Six pairs in 12 random-matrix levels, with a separable coupling

A grain has 12 twofold levels at ε₁, …, ε₁₂ = 0, 1.5, 3, 3.8, 4.8, 6.9, 7.3, 7.9, 8.4, 9, 10.2, 11. With b_i† creating a pair in level i and n_i = b_i†b_i = 0 or 1, H = Σ 2ε_i n_i − Σ G_ij b_i†b_j, where G_ij = 3.2·ij/144. Bound the lowest energy E of 12 electrons that are all paired (924 states).

Bounds are rounded outwards (lower ones down, upper ones up). Gaps come from the printed numbers.

The best single filling of six levels gives E ≤ 40 − 91/45 ≤ 37.978. Second-order perturbation theory lowers that by 0.933²/0.511 + 1.07²/1.38 + 1.2²/2 + 1.33²/2.78 + … (36 terms) ≈ 6.614, to 31.364, which the bounds below show to be over E. ⟨H⟩ is linear in the positive matrix P_ij = ⟨b_i†b_j⟩ of trace 6, and a single pair's energies are ≥ −0.20, 1.38, 3.53, 6.34, …, so E ≥ 6·(−0.20) = −1.20. Yang's cap of 6·7/12 = 7/2 on P's eigenvalues gives E ≥ (7/2)·(−0.20) + (5/2)·1.38 ≥ 2.75.

Projected BCS gives E ≤ 22.005 and diagonalization gives E ≤ 22.001, a gain of 15.977 on the single filling, and gaps are shares of that. Minimizing ⟨H⟩ under more and more conditions that every state obeys (⪰ 0 marks a Gram matrix) gives lower bounds:
(1) P ⪰ 0, ⟨n_i⟩ ≤ 1 and Σ⟨n_i⟩ = 6 (78 moments, 20 ms): E ≥ 4.075, gap 112%. This optimum has |P(1,2)| = 1.00, above √((1 − ⟨n₁⟩)(1 − ⟨n₂⟩)) = √((1 − 1.00)(1 − 1.00)), which (2) forbids.
(2) Holes, ⟨b_i b_j†⟩ ⪰ 0 (78 moments, 30 ms): E ≥ 6.066, gap 99.7%.
(3) Positive density matrices for all 66 sets of two levels (144 moments, 0.1 s): E ≥ 6.066, no gain to these digits.
(4) ⟨n_i n_j⟩ ⪰ 0 and Σ_j ⟨n_i n_j⟩ = 6⟨n_i⟩ (144 moments, 0.1 s): E ≥ 21.785, gap 1.4%. This optimum violates (5), with the eigenvalue −0.032 at k = 4.
(5) The 24 matrices ⟨m b_i†b_j + (1 − m) b_j b_i†⟩ ⪰ 0, with m = n_k or 1 − n_k and i, j ≠ k (144 moments, 0.2 s): E ≥ 21.786, gap 1.3%.
(6) Both halves of (5) separately, with Σ_(k≠i,j) ⟨n_k b_i†b_j⟩ = 5 P_ij for i ≠ j (804 moments, 0.6 s): E ≥ 21.790, gap 1.3%.
At (5), dropping (2) gives 21.777, (3) gives 6.736 and (4) gives 13.951.

Some of the moments at some of these optima (uncertified), beside the trial states':
optimum | (1) | (2) | (4) | projected BCS | diagonalization
⟨n₁⟩ | 1.00 | 0.68 | 0.99 | 0.99 | 0.99
⟨n₃⟩ | 0.47 | 0.50 | 0.82 | 0.83 | 0.83
⟨n₄⟩ | 0.47 | 0.50 | 0.67 | 0.68 | 0.68
⟨n₅⟩ | 0.43 | 0.50 | 0.52 | 0.53 | 0.53
⟨n₆⟩ | 0.28 | 0.38 | 0.29 | 0.30 | 0.30
⟨n₇⟩ | 0.33 | 0.45 | 0.30 | 0.31 | 0.31
⟨n₈⟩ | 0.37 | 0.49 | 0.30 | 0.30 | 0.30
⟨n₉⟩ | 0.41 | 0.50 | 0.30 | 0.30 | 0.30
⟨n₁₀⟩ | 0.43 | 0.50 | 0.31 | 0.29 | 0.29
⟨n₁₂⟩ | 0.41 | 0.50 | 0.27 | 0.25 | 0.26
P(6,1) | 0.53 | 0.35 | 0.04 | 0.04 | 0.04
P(6,5) | 0.35 | 0.44 | 0.34 | 0.26 | 0.26
P(6,7) | 0.30 | 0.41 | 0.21 | 0.23 | 0.23
P(6,8) | 0.32 | 0.43 | 0.20 | 0.23 | 0.23
P(6,12) | 0.34 | 0.44 | 0.18 | 0.22 | 0.22
P's top eigenvalue | 6.00 | 5.67 | 2.59 | 2.57 | 2.57

In all, E is 21.790 to 22.001, with the lower bound from step (6), whose own certificate isn't printed. Other sectors are bounded by separate runs of step (6) and of the trial states. A single electron added to level 7 blocks it and brings ε = 7.3, for an energy of 32.653 to 32.795, while 6 pairs have 21.790 to 22.001 and 7 have 32.222 to 32.394. The first minus the mean of the other two, an odd–even difference, is 5.455 to 5.789, so an unpaired electron in this level costs energy.